Quantum bond vibrations in benzocyclobutadiene, C₈H₆

In a Su–Schrieffer–Heeger model without Coulomb terms, 8 π electrons in all, each of spin ½, move on 8 carbon atoms, bonded along 1–2–3–4–5–6–7–8–1, 4–7. The one-electron matrix h has −t on each of the 9 bonds, and each t is the coordinate of its own untruncated oscillator, with the potential (t − 1)²/κ and the quantum ω. In units of an unstrained bond's hopping, κ = 0.8 and ω = 0.05. Enclose the ground energy E, counted from the free oscillators' zero-point energy.

Bounds are rounded outwards (lower ones down, upper ones up), and both terms of a bond's energy are rounded so as to lower it. The tables' gaps come from the printed numbers.

At t = 1, det(x + h) = (x⁴ + 3x³ − 4x − 1)(x⁴ − 3x³ + 4x − 1). The occupied Hückel levels are −2.356, −1.477, −1.095, −0.262, which before rounding give −10.381. A Lewis structure that doubles 1–8, 2–3, 4–7, 5–6, at t = 1.8, gives E ≤ −4·2.8 = −11.2.

At any geometry the electrons' energy is at least −tr|X|, with X = h − μ, and tr|X| ≤ tr(A + XA⁻¹X)/2 for every matrix A > 0. That is quadratic in the t's, so H lies above a set of softened harmonic oscillators. For μ = 0 and a diagonal A, each atom adds −A/2. A bond gains −ct², with c the mean of 1/A on its two atoms, and its ground energy is −c/(1 − κc) + (ω/2)(√(1 − κc) − 1).
A = 2.3, as in McClelland's bound, gives E ≥ −8·1.15 − 9(0.6667 + 0.0049) = −15.2444. Better, take A = 2.2 on the six atoms with two bonds and 2.6 on the two atoms with three bonds:
four bonds of type 2–2: c = 5/11, 1 − κc = 7/11, energy −0.7143 − 0.0051
four bonds of type 2–3: c = 60/143, 1 − κc = 95/143, energy −0.6316 − 0.0047
one bond of type 3–3: c = 5/13, 1 − κc = 9/13, energy −0.5556 − 0.0042
So E ≥ −(6·2.2 + 2·2.6)/2 − 4·0.7194 − 4·0.6363 − 1·0.5598 = −15.1826.

From above, relaxing the bonds to t = 1 + κp, with p the bond order, moves the levels to −3.38, −2.21, −1.61, −0.82, at an elastic cost of 2.850. From the unrounded levels, that determinant gives E ≤ −13.186, and mixing in states with one phonon and one electron–hole pair gives E ≤ −13.201 (20 ms). The unrounded levels' HOMO–LUMO gap goes from 0.525 to 1.649. The tables give upper minus lower bound relative to the upper bound's gain over Hückel, here 2.820. The choice A = |X|, with μ at the Fermi level, makes the inequality exact at one geometry. At the relaxed one its diagonal is 2.01, 2.01, 2.01, 2.16, 1.84, 1.84, 2.16, 2.01. The first two rows are worked above, and each later bound is a separate certificate with a full matrix A.
A | E ≥ | gap
a number | −15.2444 | 72%
by number of bonds | −15.1826 | 70%
|X| with every t ≈ 1.46 | no bound: the oscillators are unstable | undefined
|X| at the relaxed geometry | −13.258 | 2.0%
optimized (8 ms) | −13.258 | 2.0%

At the relaxed geometry the comparison potential touches the true one and is convex, so for classical nuclei that geometry is the global minimum (to 10⁻⁶ in energy). The optimized A leaves frequencies of 0.42, 0.63, 0.63, 0.67, 0.69, 0.72, 0.78, 0.80, 0.85 times ω. Against the determinant it loses 0.072, 0.48% of that in the potential's minimum and 99.52% in zero-point energy, while the phonon admixture gains 0.015. Uncertified:
bonds | Hückel p | relaxed t | mean t in the lower bound
1–2, 3–4, 7–8 | 0.73 | 1.59 | 1.59
1–8, 2–3 | 0.56 | 1.46 | 1.46
4–5, 6–7 | 0.21 | 1.12 | 1.13
4–7 | 0.55 | 1.45 | 1.44
5–6 | 0.90 | 1.76 | 1.75

one change | range of relaxed t | E ≥, relaxed A | E ≥, optimized A | E ≤ | gap
ω = 0.03 | as above | −13.230 | −13.229 | −13.195 | 1.2%
ω = 0.3 | as above | −13.613 | −13.601 | −13.270 | 11%
ω = 0.5 | as above | −13.897 | −13.865 | −13.317 | 19%
ω = 1 | as above | −14.608 | −14.486 | −13.414 | 35%
κ = 0.1 | 1.02 to 1.09 | −10.740 | −10.740 | −10.728 | 3.5%
κ = 0.2 | 1.04 to 1.18 | −11.099 | −11.099 | −11.077 | 3.2%
κ = 0.3 | 1.05 to 1.28 | −11.457 | −11.457 | −11.428 | 2.8%
κ = 1.2 | 1.15 to 2.16 | −14.709 | −14.708 | −14.637 | 1.7%
κ = 1.5 | 1.18 to 2.45 | −15.802 | −15.801 | −15.720 | 1.5%